Moment hierarchy for the spin-1/2 Heisenberg model on the three-dimensional Lieb lattice

Spins 1/2 sit on the infinite three-dimensional Lieb lattice (a simple cubic lattice with an extra site on every bond). Its 3D cell has four sites (A, B1 to B3), and B1(0,1,0) is B1 shifted by (0,1,0) cells. Each cell's six bonds are equivalent, with J = 1: A–B1, A–B1(0,1,0), A–B2, A–B2(0,0,1), A–B3, A–B3(−1,0,0).
H = Σ J Sᵢ·Sⱼ counts each bond once, with ħ = 1. Bound the ground-state energy per site, e.

Bounds and proved ranges are rounded outwards (lower ends down, upper ends up), and a tiny safety margin can shift even round values. Gaps and percentages come from the printed numbers.

Let c be the mean of ⟨S·S⟩ over the bonds. Then e = 1.5 c. Squares give a first bound. Their four-spin terms cancel by S×S = iS, and an unbonded pair is given its extreme S·S.
Let S be A's spin, and L the sum over B1, B1(0,1,0), B2, B2(0,0,1), B3, B3(−1,0,0). For U = −4S − 0.5 L + iS×L and V = 2 + S·L,
  0 ≤ U†·U + V² = 16 + 14S·L + L².
On average S·L = 6c and L² ≤ 12, so 84c ≥ −28.
Multiplying by 1/56 gives e ≥ −0.5000.

Any state bounds e from above. These repeat a unit along the given cell vectors, perhaps with commuting or disjoint gates on top, so that interval arithmetic can evaluate them on the infinite lattice.
optimized unit | repeated by | e ≤
four unentangled spins | (1,0,0) (0,1,0) (0,0,1) | −0.375 + 10⁻⁶
four spins with 6 commuting gates exp(−iθSᶻSᶻ), one a bond, in local axes | (1,0,0) (0,1,0) (0,0,1) | −0.4801
one 16-site cluster | (1,1,1) (1,1,−1) (1,−1,1) | −0.4517
one 16-site cluster joined by four 4-site gates | (1,1,0) (1,0,−2) (1,−1,0) | −0.4850

The matrix ⟨P†Q⟩ over any list of operators is positive semidefinite in every state. A ground state averaged over symmetries keeps its energy, so entries can be equated under translations and 48 point operations, and many vanish or coincide by spin symmetries and time reversal. Optimizing over the remaining entries, or moments, is a semidefinite program, whose dual certificate is verified in interval arithmetic. Lists are centred on A and B1, with 1 included, and reach is the sum of an operator's sites' distances from the centre, in bonds. For example, with A, B1, B2 as sites 0 to 2, the matrix's real part, summed over components, includes
P \ Q | S₀ | S₁ | S₂ | iS₀×S₁ | iS₀×S₂
S₀ | 3/4 | c | c | −c | −c
S₁ | c | 3/4 | ⟨S₁·S₂⟩ | c | 0
S₂ | c | ⟨S₁·S₂⟩ | 3/4 | 0 | c
iS₀×S₁ | −c | c | 0 | 3/8 − (1/2)c | (1/2)⟨S₁·S₂⟩
iS₀×S₂ | −c | 0 | c | (1/2)⟨S₁·S₂⟩ | 3/8 − (1/2)c

rung | operators added (how many at each centre) | moments | e ≥ | relative gap to −0.4850 | seconds
1 | Sᵢ to reach 1 (7+3) | 4 | −1.1251 | 132% | <0.1
2 | Sᵢ to reach 5 (139+95) | 89 | −1.1251 | 132% | 0.2
3 | Sᵢ·Sⱼ on bonds to reach 9 (150+114) | 203 | −0.7151 | 47% | 0.6
4 | Sᵢ×Sⱼ on bonds to reach 5 (42+22) | 261 | −0.5362 | 11% | 0.8
5 | rank-2 SᵢSⱼ on bonds to reach 9 (150+114) | 431 | −0.5362 | 11% | 1
6 | products of spins two steps apart to reach 2 (63+33) | 772 | −0.4924 | 1.5% | 2
7 | three-spin products to reach 5 (84+124) | 1324 | −0.4892 | 0.87% | 4
8 | Sᵢ·Sⱼ on bonds to reach 11 (228+228); Sᵢ×Sⱼ on bonds to reach 9 (150+114); rank-2 SᵢSⱼ on bonds to reach 11 (228+228); products of spins two steps apart to reach 4 (153+123); three-spin products to reach 6 (204+164) | 2733 | −0.4886 | 0.74% | 22
Rank 2 is the symmetric traceless part of the tensor product, and pairs two steps apart get all three products. Three-spin products live on connected triples, as Sᵢ(Sⱼ·Sₖ) and Sᵢ·(Sⱼ×Sₖ). The levels of a six-arm star require 6c ≥ −2, but rungs 1, 2, 3, 4 and 5 have −4.500, −4.500, −2.860, −2.145 and −2.145. Rung 6 has −1.970.

Starting from rung 7's −0.4892, each group of operators is either dropped or extended by one shell, and the extensions' gains were used to choose rung 8:
operators | e ≥ if dropped | next reach (how many) | moments | e ≥ if extended
Sᵢ | −0.4915 | 6 (177+201) | 1567 | −0.4892
Sᵢ·Sⱼ on bonds | −0.4893 | 11 (228+228) | 1460 | −0.4892
Sᵢ×Sⱼ on bonds | −0.4958 | 7 (72+72) | 1324 | −0.4890
rank-2 SᵢSⱼ on bonds | −0.4892 | 11 (228+228) | 1726 | −0.4892
products of spins two steps apart | −0.4905 | 4 (153+123) | 1680 | −0.4889
three-spin products | −0.4924 | 6 (204+164) | 1928 | −0.4888
Dropping Sᵢ×Sⱼ on bonds costs most, 0.0066 or 157% of that rung's gap. Adding Sᵢ·Sⱼ on bonds gained 0.41 at first, but only 0.0001 of that is lost by dropping them now.

Rung 8 raises the −0.5000 worked out above to −0.4886, with a separate certificate that isn't printed. So −0.4886 ≤ e ≤ −0.4850, which is 0.1100 to 0.1136 below the unentangled state's −0.375. Quantum Monte Carlo on 864 sites at temperature 1/40 gives an uncertified −0.4858 ± 0.0001, 78% of the way from the lower bound to the upper. Minimizing and maximizing a mean under rung 7 and e ≤ −0.4850 bounds it too.
symmetry-averaged mean | rung 8, uncertified | proved range
S·S on A–A(1,0,0) (2 steps) | 0.167 | 0.128 to 0.201
S·S on A–B1(1,0,0) (3 steps) | −0.183 | −0.216 to −0.144
S·S on A–B1(0,−1,0) (3 steps) | −0.183 | −0.233 to −0.120
S·S on A–A(1,1,0) (4 steps) | 0.150 | 0.076 to 0.214
S·S on A–A(2,0,0) (4 steps) | 0.149 | ≥ 0.022

At other values of the spin S, rung 7 and a state with commuting gates, its repeating unit and angles chosen afresh for each row, give these bounds, beside the rung's uncertified means, all divided by S²:
S | e/S² ≥ | e/S² ≤ | relative gap | c | S·S on A–A(1,0,0)
1 | −1.7243 | −1.6989 | 1.5% | −1.15 | 0.81
3/2 | −1.6479 | −1.6301 | 1.1% | −1.10 | 0.87
2 | −1.6103 | −1.5966 | 0.86% | −1.07 | 0.90
5/2 | −1.5879 | −1.5768 | 0.70% | −1.06 | 0.92
3 | −1.5730 | −1.5637 | 0.59% | −1.05 | 0.93